The magnetization curve of a spin-(½, ½, 1) Heisenberg strip with three sites, one triangle and one square per cell

Each cell n ∈ ℤ has spins aₙ, bₙ and cₙ of lengths ½, ½ and 1 (ħ = 1), and

H = H₀ − h Sᶻ_total, with H₀ = Σₙ [aₙ·bₙ + bₙ·aₙ₊₁ + aₙ·cₙ + cₙ·aₙ₊₁ + bₙ·bₙ₊₁].

Bound M, the ground state's Sᶻ per cell, for h ≥ 0.

Bounds on energies, M and h are rounded outwards (lower ones down, upper ones up). Widths come from the printed bounds.

Let e(h) be the ground-state energy per cell. At h = 2.4, the translates of

K = 0.5 a₁·b₁ + 0.5 a₂·b₂ + b₁·a₂ + 0.75 a₁·c₁ + 0.25 a₂·c₂ + c₁·a₂ + b₁·b₂ − aᶻ₁ − 1.4 aᶻ₂ − 2 bᶻ₁ − 0.4 bᶻ₂ − 2.25 cᶻ₁ − 0.15 cᶻ₂

add up to H. The lowest sectors of K begin at −3.981 for total Sᶻ = 0 (36 states), −4.149 for 1 (30), −4.176 for 2 (17) and −4.097 for 3 (6). So e(2.4) ≥ −4.176.

Below, L ≤ e comes in the same way from clusters of up to ten spins, with optimized weights. These are separate certificates, which are not printed, and L(2.4) = −4.1438 improves on the bound from K. A matrix-product state with ⟨H₀⟩ ≤ ε and magnetization m (both rounded safely) gives e ≤ U = ε − hm, rounded up. Reversing all spins shows that M ≥ 0 for h > 0. A ground state at h is a trial state at h′, so (h′ − h)M ≤ U(h) − L(h′), and the best h′ on each side gives the last column. A cluster certificate proves M = 2 for h > 4.001.

h | ε | m | U | L | proved M
0 | −1.9706 | 0.1148 | −1.9706 | −2.031 | within ±0.75
0.4 | −1.9482 | 0.7056 | −2.2304 | −2.269 | 0.49 to 0.84
0.8 | −1.8228 | 0.9014 | −2.5439 | −2.566 | 0.68 to 1.00
1.2 | −1.7413 | 1 | −2.9413 | −2.9437 | 0.938 to 1.003
1.6 | −1.7413 | 1 | −3.3413 | −3.3432 | 0.9940 to 1.0032
2 | −1.7413 | 1 | −3.7413 | −3.7432 | 0.9970 to 1.0063
2.4 | −1.7413 | 1 | −4.1413 | −4.1438 | 0.998 to 1.014
2.8 | −1.7413 | 1 | −4.5413 | −4.5467 | 0.99 to 1.22
3.2 | −0.7828 | 1.3214 | −5.0112 | −5.029 | 1.16 to 1.47
3.6 | −0.0973 | 1.5229 | −5.5797 | −5.598 | 1.37 to 1.68
4 | 1.75001 | 2 | −6.24999 | −6.25001 | 1.62 to 2
4.4 | 1.75 | 2 | −7.05 | −7.05 | 2

The trial energy −1.7413 − h exceeds L(1.2) by at most 0.0024 and L(2.8) by at most 0.0054, so 1 − 0.0024/(h − 1.2) ≤ M ≤ 1 + 0.0054/(2.8 − h) in between. For 1.6 ≤ h ≤ 2.4, this keeps M within 0.994 to 1.014, where 1 is 1/2 of saturation. The trial state at h = 1.2 has, averaged over n, ⟨aᶻₙ⟩ = −0.345, ⟨bᶻₙ⟩ = 0.439, ⟨cᶻₙ⟩ = 0.906, ⟨aₙ·bₙ⟩ = −0.340, ⟨bₙ·aₙ₊₁⟩ = −0.340, ⟨aₙ·cₙ⟩ = −0.640, ⟨cₙ·aₙ₊₁⟩ = −0.640 and ⟨bₙ·bₙ₊₁⟩ = 0.218.

At h = 2, the rows 1.2 and 2.4 give (−2.9437 + 3.7413)/0.8 ≤ M ≤ (−3.7413 + 4.1438)/0.4. That interval depends on the cluster (a run of sites in the order a₁, b₁, c₁, a₂, …) as follows. The row a₁…c₂ beats the −4.176 of K on the same cluster, because K has simple weights in place of the optimal ones.

best of up to three clusters of each length, by the sum of both L | L(1.2) | L(2.4) | M(2) | width, as a part of saturation | time
a₁…b₂ | −3.146 | −4.21 | 0.74 to 1.18 | 22% | 0.07 s
a₁…c₂ | −2.966 | −4.171 | 0.96 to 1.08 | 6.0% | 0.1 s
a₁…a₃ | −2.952 | −4.1496 | 0.986 to 1.021 | 1.8% | 0.3 s
a₁…b₃ | −2.9502 | −4.1478 | 0.988 to 1.017 | 1.5% | 0.8 s
a₁…c₃ | −2.9454 | −4.1459 | 0.994 to 1.012 | 0.90% | 2 s
first table (up to 10 spins) | −2.9437 | −4.1438 | 0.9970 to 1.0063 | 0.47% | 3 s

The rounded table can't prove an exactly flat plateau, but it limits how wide one can be. A state of magnetization M has ⟨H₀⟩ ≥ L + hM for every row of the first table. To be a ground state it must lie at or below every trial energy, which is possible only between the fields listed here for chosen values of M.

M | ⟨H₀⟩ ≥ | lowest h | highest h
0 | −2.031 | 0 | (−1.9482 + 2.031)/0.7056 ≤ 0.12
1 | −1.7432 | (−1.7432 + 1.8228)/(1 − 0.9014) ≥ 0.80 | (−0.7828 + 1.7432)/(1.3214 − 1) ≤ 2.99